Where Temple's bound loses for ¹Σ⁺, ³Σ⁺ and ³Π in BHeH⁶⁺ (line, R = 0.6 bohr)

Two electrons move in the continuum around fixed nuclei: B, H and He lie on a line in that order, with spacing R, where R = 0.6. In atomic units Ĥ = h₁ + h₂ + 1/r₁₂, with h = −∇²/2 − 5/r_B − 1/r_H − 2/r_He. Energies omit the nuclear repulsion, 2/0.6 + 5/0.6 + 10/1.2 = 20. The point group is C∞v, of whose rotations about the z axis only multiples of 45° are used to sort the states. In each of the sectors ¹Σ⁺ (totally symmetric), ³Σ⁺ and ³Π (transforming like x), the levels are E₀ ≤ E₁ ≤ …, with each multiplet counted once. How is a trial function's residual spread over kinetic energy, and what does weighting it gain?

Bounds are rounded outwards (lower ones and ρ down, upper ones up), and gaps and percentages come from the printed numbers. Gaps, w and w·m are rounded up, and shares of ‖r‖² down.

Certified lower bounds on the levels of h include −15.890 (1σ), −8.184 (2σ), −5.801 (1π), −5.133 (3σ), −4.646 (4σ), −3.586 (2π) and −2.867 (3π). Their sums bound the levels of Ĥ, as the repulsion is positive. Bazley's projection, 1/r₁₂ ≥ (Q r₁₂ Q)⁻¹ with Q spanned by the pairs of 37 orbitals, restores part of it:

sector | some low configurations without repulsion | Bazley's E₀ ≥ | Bazley's E₁ ≥
¹Σ⁺ | (1σ)² −31.780, 1σ 2σ −24.074, 1σ 3σ −21.023 | −29.095 | −22.830
³Σ⁺ | 1σ 2σ −24.074, 1σ 3σ −21.023, 1σ 4σ −20.536 | −22.993 | −19.981
³Π | 1σ 1π −21.691, 1σ 2π −19.476, 1σ 3π −18.757 | −20.534 | −18.714

For a normalized ψ of K symmetrized correlated Gaussians, λ = ⟨Ĥ⟩ is an upper bound and r = (Ĥ − λ)ψ is the residual. If λ < ρ ≤ E₁, then (Ĥ − E₀)(Ĥ − ρ) ≥ 0, which gives Temple's E₀ ≥ λ − ‖r‖²/(ρ − λ). Even with half its kinetic energy, h is certified to stay above −31. So with T the electrons' kinetic energy and any s > 0, Ĥ + c ≥ (T + s)/2 for c = 62 + s/2. Dividing the product by Ĥ + c discounts the residual's short wavelengths, and gives the weighted bound E₀ ≥ λ − μ(ρ + c)/(ρ − λ) for a certified μ ≥ 2⟨r|(T + s)⁻¹|r⟩. Both norms are rounded up far enough to cover the rounding of λ.

Both norms come from m(t) = ⟨r|exp(−tT)|r⟩, in which kinetic energies above about 1/t are damped: ‖r‖² = m(0), and μ must be at least 2∫exp(−st)m(t)dt over t > 0. That integrand is convex, so trapezoids overestimate it, and any μ ≥ Σ w·m will do. The weight w is exp(−st) times the lengths of the intervals beside t, with 2/s for the unbounded one. Each sector's first table has m for several bases, and that sum for the largest, all rounded up. Its second compares some smaller bases' gaps with their error, estimated by the height δ of their λ above the best one.

¹Σ⁺ has ρ = −22.83, s = 20 and c = 72:

t | m, K = 16 | m, K = 64 | m, K = 256 | w | w·m
0 | 46.5 | 9.08 | 2.43 | 5.00×10⁻⁸ | 1.22×10⁻⁷
5×10⁻⁸ | not computed | not computed | 0.368 | 2.00×10⁻⁷ | 7.36×10⁻⁸
2×10⁻⁷ | not computed | not computed | 0.0686 | 9.50×10⁻⁷ | 6.52×10⁻⁸
1×10⁻⁶ | not computed | 1.19 | 0.0102 | 4.80×10⁻⁶ | 4.90×10⁻⁸
5×10⁻⁶ | not computed | 0.376 | 0.00260 | 1.90×10⁻⁵ | 4.94×10⁻⁸
2×10⁻⁵ | 9.19 | 0.162 | 0.000995 | 9.50×10⁻⁵ | 9.46×10⁻⁸
0.0001 | 3.40 | 0.0492 | 0.000335 | 0.000480 | 1.61×10⁻⁷
0.0005 | 1.30 | 0.0126 | 0.000104 | 0.00189 | 1.97×10⁻⁷
0.002 | 0.450 | 0.00366 | 3.02×10⁻⁵ | 0.00913 | 2.76×10⁻⁷
0.01 | 0.104 | 0.000654 | 4.06×10⁻⁶ | 0.0393 | 1.60×10⁻⁷
0.05 | 0.0127 | 6.59×10⁻⁵ | 3.19×10⁻⁷ | 0.0516 | 1.65×10⁻⁸

The sum is at most 1.27×10⁻⁶. With μ = 1.27×10⁻⁶ and λ = −28.8237679 the gap is 1.27×10⁻⁶·49.17/5.9937679 ≤ 0.0000105, against Temple's 2.43/5.9937679 ≤ 0.406. So E₀ ∈ [−28.8237784, −28.8237679].

K | λ | δ | ‖r‖² | μ | Temple gap/δ | weighted gap/δ
1 | −26.565 | 2.26 | 337 | 3.74 | 40 | 22
2 | −28.259 | 0.565 | 297 | 1.13 | 97 | 18
4 | −28.651 | 0.173 | 206 | 0.325 | 205 | 16
8 | −28.786 | 0.0378 | 104 | 0.0766 | 462 | 17

³Σ⁺ has ρ = −19.981, s = 20 and c = 72:

t | m, K = 16 | m, K = 64 | m, K = 256 | w | w·m
0 | 60.2 | 10.6 | 2.17 | 2.00×10⁻⁷ | 4.34×10⁻⁷
2×10⁻⁷ | not computed | not computed | 0.197 | 1.00×10⁻⁶ | 1.97×10⁻⁷
1×10⁻⁶ | not computed | not computed | 0.0472 | 4.80×10⁻⁶ | 2.27×10⁻⁷
5×10⁻⁶ | not computed | 1.51 | 0.0146 | 1.90×10⁻⁵ | 2.78×10⁻⁷
2×10⁻⁵ | not computed | 0.761 | 0.00585 | 9.50×10⁻⁵ | 5.56×10⁻⁷
0.0001 | 11.6 | 0.266 | 0.00203 | 0.000480 | 9.75×10⁻⁷
0.0005 | 4.44 | 0.0777 | 0.000720 | 0.00189 | 1.37×10⁻⁶
0.002 | 1.80 | 0.0228 | 0.000266 | 0.00913 | 2.43×10⁻⁶
0.01 | 0.321 | 0.00425 | 5.07×10⁻⁵ | 0.0393 | 2.00×10⁻⁶
0.05 | 0.0448 | 0.000488 | 4.43×10⁻⁶ | 0.0516 | 2.29×10⁻⁷

The sum is at most 8.70×10⁻⁶. With μ = 8.70×10⁻⁶ and λ = −22.974425 the gap is 8.70×10⁻⁶·52.019/2.993425 ≤ 0.000152, against Temple's 2.17/2.993425 ≤ 0.725. So E₀ ∈ [−22.974577, −22.974425].

K | λ | δ | ‖r‖² | μ | Temple gap/δ | weighted gap/δ
1 | −20.757 | 2.22 | 203 | 3.14 | 118 | 95
2 | −22.278 | 0.696 | 195 | 1.01 | 122 | 33
4 | −22.668 | 0.306 | 138 | 0.345 | 168 | 22
8 | −22.874 | 0.100 | 101 | 0.170 | 349 | 31
16 | −22.949 | 0.0254 | 60.2 | 0.0515 | 799 | 36

³Π has ρ = −18.714, s = 20 and c = 72 (its Gaussians also reach ³Φ, which Bazley's bound puts above −17.540):

t | m, K = 16 | m, K = 64 | m, K = 256 | w | w·m
0 | 42.7 | 7.37 | 2.92 | 1.00×10⁻⁶ | 2.92×10⁻⁶
1×10⁻⁶ | not computed | not computed | 0.133 | 5.00×10⁻⁶ | 6.65×10⁻⁷
5×10⁻⁶ | not computed | 0.739 | 0.0433 | 1.90×10⁻⁵ | 8.23×10⁻⁷
2×10⁻⁵ | 15.0 | 0.336 | 0.0176 | 9.50×10⁻⁵ | 1.68×10⁻⁶
0.0001 | 4.21 | 0.103 | 0.00641 | 0.000480 | 3.08×10⁻⁶
0.0005 | 1.24 | 0.0358 | 0.00209 | 0.00189 | 3.96×10⁻⁶
0.002 | 0.476 | 0.0135 | 0.000784 | 0.00913 | 7.16×10⁻⁶
0.01 | 0.121 | 0.00355 | 0.000190 | 0.0393 | 7.47×10⁻⁶
0.05 | 0.0187 | 0.000446 | 2.49×10⁻⁵ | 0.0516 | 1.29×10⁻⁶

The sum is at most 2.91×10⁻⁵. With μ = 2.91×10⁻⁵ and λ = −20.505285 the gap is 2.91×10⁻⁵·53.286/1.791285 ≤ 0.000866, against Temple's 2.92/1.791285 ≤ 1.64. So E₀ ∈ [−20.506151, −20.505285].

K | λ | δ | ‖r‖² | μ | Temple gap/δ | weighted gap/δ
2 | −19.957 | 0.548 | 174 | 0.812 | 255 | 64
4 | −20.340 | 0.165 | 125 | 0.246 | 466 | 49
8 | −20.457 | 0.0483 | 77.8 | 0.0819 | 924 | 52

At most 2.72 m(t) of ‖r‖² can lie at kinetic energies T < 1/t, so the rest lies higher. That share is shown for the largest basis, using a lower bound on its ‖r‖². The table also gives the factors by which the error and the two norms fall as K grows, and the enclosure's width relative to the ionization energy (the ion's ground energy, from a separate trial function, less this level's upper bound: −15.886 + 28.823 = 12.937 for ¹Σ⁺, −15.886 + 22.974 = 7.088 for ³Σ⁺, −15.886 + 20.505 = 4.619 for ³Π).

sector | share of ‖r‖² | K | δ falls by | μ by | ‖r‖² by | width | seconds for the largest basis
¹Σ⁺ | 1 − 2.72·0.0686/2.41 ≥ 92% at T > 5000000 | 2 → 8 | 15 | 15 | 2.9 | 0.000081% | 50
³Σ⁺ | 1 − 2.72·0.197/2.16 ≥ 75% at T > 5000000 | 4 → 16 | 12 | 6.7 | 2.3 | 0.0021% | 51
³Π | 1 − 2.72·0.133/2.90 ≥ 87% at T > 1000000 | 2 → 8 | 11 | 9.9 | 2.2 | 0.019% | 76